The best order of 6 unequal ions in a linear harmonic trap

6 classical particles move on the x axis: 1 of kind A (charge q = 1, trap energy 0.5x²) and 5 of kind B (charge q = 1, trap energy x²). A pair at distance r adds qq′/r. Find the order in the ground state, and enclose its energy E₀.

Bounds, including the cost of other orders, are rounded outwards (lower ones down, upper ones up), and the closest rival's energy down and its slack up. Percentages come from the printed bounds.

Clusters first. Write each trap energy as kx²/2. The k total 11, so Lagrange's identity bounds the trap energy below by Σ_pairs kk′r²/22, and each pair can be minimized alone.
pair | number | energy | best r | minimum
AB | 5 | (1/11)r² + 1/r | 1.765 | 0.8498
BB | 10 | (2/11)r² + 1/r | 1.401 | 1.0706
So E₀ ≥ 14.95. The sum of a triple's three such pair energies has the minimum (certified as below) ABB 2.9841 (×10), BBB 3.5836 (×10). Each pair lies in 4 triples, and dividing the total by 4 gives E₀ ≥ 16.41. The 15 clusters of 4, divided by 6, give 17.51. The 6 clusters of 5, divided by 4, give 18.38.

In a fixed order each pair energy is convex in x′ − x, so it lies above its tangent at trial positions, a constant force qq′/r². The particles then decouple. With G the net force on one from the others, minimizing kx²/2 − Gx gives E ≥ E_trial − Σ (kx − G)²/(2k) for that whole order. Take ABBBBB at −2, −1.1, −0.4, 0.2, 0.8, 1.5. For each later particle, a row gives the distance, the pair energy and the force on that particle.
A₁ | 0.9, 1.111, 1.235 | 1.6, 0.625, 0.391 | 2.2, 0.455, 0.207 | 2.8, 0.357, 0.128 | 3.5, 0.286, 0.082
B₂ | 0.7, 1.429, 2.041 | 1.3, 0.769, 0.592 | 1.9, 0.526, 0.277 | 2.6, 0.385, 0.148
B₃ | 0.6, 1.667, 2.778 | 1.2, 0.833, 0.694 | 1.9, 0.526, 0.277
B₄ | 0.6, 1.667, 2.778 | 1.3, 0.769, 0.592
B₅ | 0.7, 1.429, 2.041
particle | G | kx | slack
A₁ | −2.043 | −2 | 0.00092
B₂ | −1.823 | −2.2 | 0.036
B₃ | −1.317 | −0.8 | 0.067
B₄ | 0.207 | 0.4 | 0.0093
B₅ | 1.836 | 1.6 | 0.014
B₆ | 3.14 | 3 | 0.0049
The rows' pair energies sum to 2.834 + 3.109 + 3.026 + 2.436 + 1.429, and the trap adds 6.300. The minimum for ABBBBB is therefore in [19.00, 19.14].

trial for ABBBBB | lower | upper | gap/E₀
equal spacing 0.7 from −1.95, matched to the equilibrium | 17.7 | 19.4 | 8.9%
equilibrium rounded to 0.1 | 19.00 | 19.14 | 0.73%
equilibrium rounded to 0.01 | 19.1128 | 19.1193 | 0.034%
equilibrium rounded to 0.001 | 19.118711 | 19.118747 | 0.00019%
Measured from the final upper bound, the cluster bounds leave 22%, 14%, 8.4% and 3.9%.

The closest rival, BABBBB, taken at −1.7, −1.04, −0.39, 0.22, 0.84, 1.55, has the unbalanced forces 0.001, −0.093, 0.115, −0.018, 0.037, −0.041, so it can't go below its energy less its slack, 20.231 − 0.009 = 20.222. Certifying all 3 orders (up to reflection) at their equilibria, in interval arithmetic, took under 0.01 s.
rank | order | spacings | E, at least
1 | ABBBBB | 0.92, 0.66, 0.61, 0.63, 0.71 | 19.118744
2 | BABBBB | 0.66, 0.66, 0.61, 0.62, 0.70 | 20.23
3 | BBABBB | 0.69, 0.60, 0.60, 0.61, 0.70 | 20.65
The first equilibrium's energy is at most 19.118745. So 19.118744 ≤ E₀ ≤ 19.118745, and the ground state is ABBBBB. Any inequivalent order costs at least 1.1 more, about 5.8% of E₀.